Strictly correlated electrons in As 1s² (2s,2p)⁸ (3s,3p)⁸ 3d¹⁰ (4s,4p)⁴ 4d¹

In the continuum and atomic units, As is given a spherical model density ρ by Slater's rules, with ζ rounded to two decimals. Each shell's radial distribution is ∝ r²ⁿ exp(−2ζr): 1s² has n = 1, ζ = 33 − 0.3 = 32.7; (2s,2p)⁸ has n = 2, ζ = (33 − 7·0.35 − 2·0.85)/2 → 14.43; (3s,3p)⁸ has n = 3, ζ = (33 − 7·0.35 − 8·0.85 − 2)/3 → 7.25; 3d¹⁰ has n = 3, ζ = (33 − 9·0.35 − 18)/3 → 3.95; (4s,4p)⁴ has n = 3.7, ζ = (33 − 3·0.35 − 18·0.85 − 10)/3.7 → 1.8; 4d¹ has n = 3.7, ζ = (33 − 32)/3.7 → 0.27. Pairs at distance d repel with w = 1/d. V is the least mean repulsion of any plan, a joint distribution of the 33 positions with density ρ.

Bounds on V are rounded outwards (lower ones down, upper ones up), and percentages come from the printed numbers unless stated otherwise. Lieb and Oxford's integral is replaced by an upper bound, and each ⟨1/r⟩_k is rounded up.

Per electron, the shells have
shell | ⟨1/r⟩ | ⟨r⟩ | ⟨r²⟩ | mean 1/d with itself and later shells
1s | 32.7 | 0.0459 | 0.00281 | 20.44, 7.064, 2.416, 1.317, 0.4865, 0.07297
2sp | 7.21 | 0.173 | 0.0360 | 5.242, 2.373, 1.314, 0.4865, 0.07297
3sp | 2.42 | 0.483 | 0.266 | 1.872, 1.241, 0.4861, 0.07297
3d | 1.32 | 0.886 | 0.897 | 1.020, 0.4807, 0.07297
4sp | 0.486 | 2.33 | 6.09 | 0.3873, 0.07297
4d | 0.0730 | 15.6 | 271 | 0.05809
The Hartree energy is U = ½∬ρρ/d ≈ 2·20.44 + 16·7.064 + 16·2.416 + 20·1.317 + 8·0.4865 + 2·0.07297 + 32·5.242 + 64·2.373 + 80·1.314 + 32·0.4865 + 8·0.07297 + 32·1.872 + 80·1.241 + 32·0.4861 + 8·0.07297 + 50·1.020 + 40·0.4807 + 10·0.07297 + 8·0.3873 + 4·0.07297 + 0.5·0.05809 ≈ 913.5. The unrounded terms give 913.549, which is used below.

Lieb and Oxford's inequality gives V ≥ U − 1.68∫ρ^(4/3) ≥ U − 1.68·100.6 ≥ 744.

A simple plan puts electron k in the k-th concentric shell of unit charge, in a random direction. By Newton's theorem it sees the inner ones as central charges, so V ≤ Σ(k − 1)⟨1/r⟩_k ≤ 1·19.4 + 2·12.6 + 3·9.50 + 4·7.84 + 5·6.71 + 6·5.86 + 7·5.14 + 8·4.52 + 9·3.96 + 10·3.46 + 11·3.04 + 12·2.71 + 13·2.44 + 14·2.23 + 15·2.05 + 16·1.89 + 17·1.75 + 18·1.63 + 19·1.51 + 20·1.41 + 21·1.31 + 22·1.21 + 23·1.12 + 24·1.03 + 25·0.932 + 26·0.837 + 27·0.732 + 28·0.614 + 29·0.497 + 30·0.400 + 31·0.299 + 32·0.0727 ≤ 847.

Upper bounds. The mean number N(r) within r is 1, 2, … at r = 0.0394, 0.0670, 0.0939, 0.117, 0.139, 0.160, 0.183, 0.208, 0.237, 0.271, 0.309, 0.350, 0.391, 0.431, 0.470, 0.510, 0.552, 0.594, 0.640, 0.688, 0.741, 0.799, 0.864, 0.937, 1.02, 1.13, 1.27, 1.48, 1.81, 2.25, 2.81, 5.41. Cut ρ into 3300 thin shells of equal weight, deal them into 100 equally likely configurations, optimize each one's angles and rotate it at random. Placing electrons at N(r) = t, 1 + t, 2 + t, … for 0 < t < 1 gives V ≤ 775.43, the zigzag t, 2 − t, 2 + t, 4 − t, 4 + t, … gives 773.91, and annealing the deal gives 773.66 (43 s).

Lower bounds. Suppose w ≥ g = u(r) + u(r′) + Σ_{l≤L} K_l(r, r′) P_l(cos θ) at all radii and mutual angles θ, where each kernel K_l is positive semidefinite. Summed over all pairs and self-pairs, its term is a sum of squared multipole moments, which average at least those of ρ (zero for l > 0). So V ≥ 32∫ρu + ½∬ρρK₀ − ½Σ∫ρK_l(r, r). A semidefinite program finds g in 22 radial splines, and interval arithmetic checks it everywhere, lowering it slightly where needed. Gaps to the best plan are relative to U − V ≈ 140:
L | unknowns | V ≥ | gap | time | g at r = r′ = 0.53
0 | 253 | 602.65 | 122% | 9 s | 0.94
1 | 506 | 740.98 | 23% | 19 s | 1.33 + 0.59 cos θ
2 | 759 | 763.75 | 7.1% | 21 s | 1.46 + 0.79 cos θ + 0.27 P₂
3 | 1012 | 771.53 | 1.5% | 26 s | 1.54 + 0.94 cos θ + 0.45 P₂ + 0.16 P₃
4 | 1265 | 772.68 | 0.70% | 33 s | 1.57 + 0.99 cos θ + 0.54 P₂ + 0.23 P₃ + 0.06 P₄
6 | 1771 | 772.81 | 0.61% | 59 s | 1.58 + 1.02 cos θ + 0.57 P₂ + 0.26 P₃ + 0.08 P₄ + 0.01 P₅
8 | 2277 | 772.87 | 0.56% | 88 s | 1.58 + 1.02 cos θ + 0.57 P₂ + 0.26 P₃ + 0.09 P₄ + 0.02 P₅
Terms of g under 0.005 in size are left out.

So 772.87 ≤ V ≤ 773.66, and rounding outwards, −140.68 ≤ V − U ≤ −139.88. What follows is uncertified. In the best plan, multipole fluctuations account for 2% of the unrounded gap (l = 1), 4% (l = 2), 4% (l = 3), 4% (l = 4), 3% (l = 5), 2% (l = 6) and 3% (l = 7). The rest is any other l, w − g on the plan's pairs, and discretization. The point-charge-plus-continuum model of V − U, −1.451∫ρ^(4/3) + 0.005317∫|∇ρ|²/ρ^(4/3) ≈ −145.70 + 5.73 = −139.97, lies inside that bracket.

The bound's derivative approximates the Kantorovich potential v = δV/δρ; a trap −v would balance the repulsion. The last three columns are averages over the best plan, for an electron at r and for the count within r:
r | N(r) | ρ | v − v(20) | r² × outward force | distance to nearest neighbour | count's variance
0.017 | 0.21 | 7417 | 114 | 0.05 | 0.083 | 0.2
0.029 | 0.60 | 3534 | 111 | 0.20 | 0.076 | 0.2
0.12 | 4.13 | 253 | 86.8 | 3.26 | 0.12 | 0.5
0.2 | 7.71 | 77 | 71.8 | 6.26 | 0.17 | 0.8
0.32 | 11.27 | 19 | 57.1 | 9.86 | 0.26 | 0.6
0.46 | 14.74 | 9.5 | 46.2 | 13.42 | 0.35 | 0.8
0.61 | 18.35 | 4.8 | 38.2 | 16.58 | 0.44 | 0.7
0.79 | 21.85 | 2.1 | 31.5 | 19.63 | 0.55 | 0.7
1.1 | 25.74 | 0.59 | 23.9 | 23.32 | 0.75 | 1.0
1.8 | 28.97 | 0.063 | 15.0 | 27.10 | 1.3 | 0.3
14 | 32.43 | 3.2×10⁻⁵ | 0.682 | 31.59 | 13 | 0.2
20 | 32.81 | 8.5×10⁻⁶ | 0 | 31.76 | 19 | 0.2

How closely the rounded series for g follow w at r = r′ = 0.53 (rounded and not yet lowered, they can slightly exceed it):
θ | w | L = 1 | L = 2 | L = 4 | L = 8
15° | 7.23 | 1.90 | 2.47 | 3.24 | 3.36
30° | 3.65 | 1.84 | 2.31 | 2.84 | 2.90
45° | 2.47 | 1.75 | 2.09 | 2.34 | 2.35
60° | 1.89 | 1.63 | 1.82 | 1.88 | 1.88
75° | 1.55 | 1.48 | 1.56 | 1.54 | 1.55
90° | 1.33 | 1.33 | 1.33 | 1.32 | 1.33
105° | 1.19 | 1.18 | 1.15 | 1.19 | 1.18
120° | 1.09 | 1.04 | 1.03 | 1.09 | 1.08
150° | 0.98 | 0.82 | 0.94 | 0.98 | 0.98
180° | 0.94 | 0.74 | 0.94 | 0.95 | 0.94

Each program's dual is a relaxed pair distribution. In any plan 33 + 2⟨Σ_{i<j} P_l(cos θ)⟩ is a mean square, but these distributions need to keep it nonnegative only for l ≤ L:
l | L = 1 | L = 2 | L = 4 | L = 8 | plan
1 | 0.6 | 0.8 | 0.4 | 0.5 | 0.4
2 | −452 | 2.8 | 1.9 | 1.6 | 2.2
3 | 74 | −430 | 2.6 | 2.8 | 5
4 | 388 | 334 | 13 | 16 | 13
5 | −18 | 1.2 | −73 | 32 | 25
6 | −229 | 314 | 211 | 135 | 105